An image state above a dielectric film in a pressing field

A film of thickness d = 2 and permittivity 2 lies on a metal, so v = (1/12)/z + (2/9)Σ (−1/3)ⁿ⁻¹/(z + 2n) over n ≥ 1. In atomic units H = −½ d²/dz² + V on the continuum z > 0, with a hard wall at 0 and V = −v + 0.0002z. Enclose E, the second level.

Bounds are rounded outwards (lower ones down, upper ones up), and coefficients so as to raise the parabola. Gaps and percentages come from the printed numbers.

Near 0, v ≈ (1/12)/z + 0.09589, and far out v ≈ 0.25/z − 0.25/z². Since V ≥ −0.25/z, the Coulomb level with one node, n = 2, gives E ≥ −0.25²/(2·2²) = −1/128. V is concave in z², so it lies below the parabola −0.00896 + 0.00000767z² that touches at z = 30. Its frequency is ω = √0.00001534, so E ≤ −0.00896 + 3.5ω ≤ 0.00475.

Some values, each from the unrounded v:
z | z·v | V | parabola
0.7 | 0.132 | −0.188 | −0.00896
2 | 0.175 | −0.0869 | −0.00893
6 | 0.215 | −0.0347 | −0.00868
10 | 0.228 | −0.0208 | −0.00819
20 | 0.238 | −0.00791 | −0.00589
30 | 0.242 | −0.00206 | −0.00206
60 | 0.246 | 0.00790 | 0.0187
100 | 0.248 | 0.0175 | 0.0677

Temple's E ≥ ⟨H⟩ − variance/(ρ − ⟨H⟩) needs a floor ρ under all but two levels. Counting nodes in a staircase below V gives ρ = 0.00591.

Lehmann's and Ritz's bounds from z (1 + (α − 1/12)z)exp(−αz), with a geometric sequence of α chosen afresh in each row. The moments (uncertified) are Ritz's, and the variance is that of the mixture with the highest Temple bound. Gaps are relative to the last ⟨v⟩.
functions | first α | ratio | ⟨z⟩ | ⟨v⟩ | variance | lower | upper | gap/⟨v⟩ | seconds, given the α
2 | 0.15 | 1.2 | 23.4 | 0.0145 | 9.9e-7 | −0.00116 | −0.00100 | 0.011 | 0.03
3 | 0.089 | 1.5 | 23.0 | 0.0150 | 1.3e-6 | −0.00114 | −0.00099 | 0.010 | 0.02
4 | 0.08 | 1.5 | 23.4 | 0.0145 | 1.1e-6 | −0.001088 | −0.001012 | 0.0052 | 0.02
6 | 0.1 | 1.3 | 23.2 | 0.0146 | 8.7e-8 | −0.0010268 | −0.0010223 | 3.1e-4 | 0.03
9 | 0.09 | 1.3 | 23.2 | 0.0146 | 1.2e-9 | −0.00102341 | −0.00102327 | 9.6e-6 | 0.04
13 | 0.1 | 1.2 | 23.2 | 0.0146 | 3.5e-12 | −0.00102328469 | −0.00102328420 | 3.4e-8 | 0.04

So −0.00102328469 ≤ E ≤ −0.00102328420. Half of the variance comes from z < 1.6 with two functions, and from z < 26 with 13. Relative to ⟨v⟩, the earlier lower bound falls short of the best upper one by 47% (Coulomb).

Varying the pressing field:
the pressing field | parabola | lower | upper
0.00007 | 0.0005 | −0.004220 | −0.004219
0.00014 | 0.0029 | −0.002451 | −0.002450
0.0002 | 0.00475 | −0.001024 | −0.001023
0.00028 | 0.00705 | 0.000783 | 0.000784
0.00056 | 0.01405 | 0.006532 | 0.006533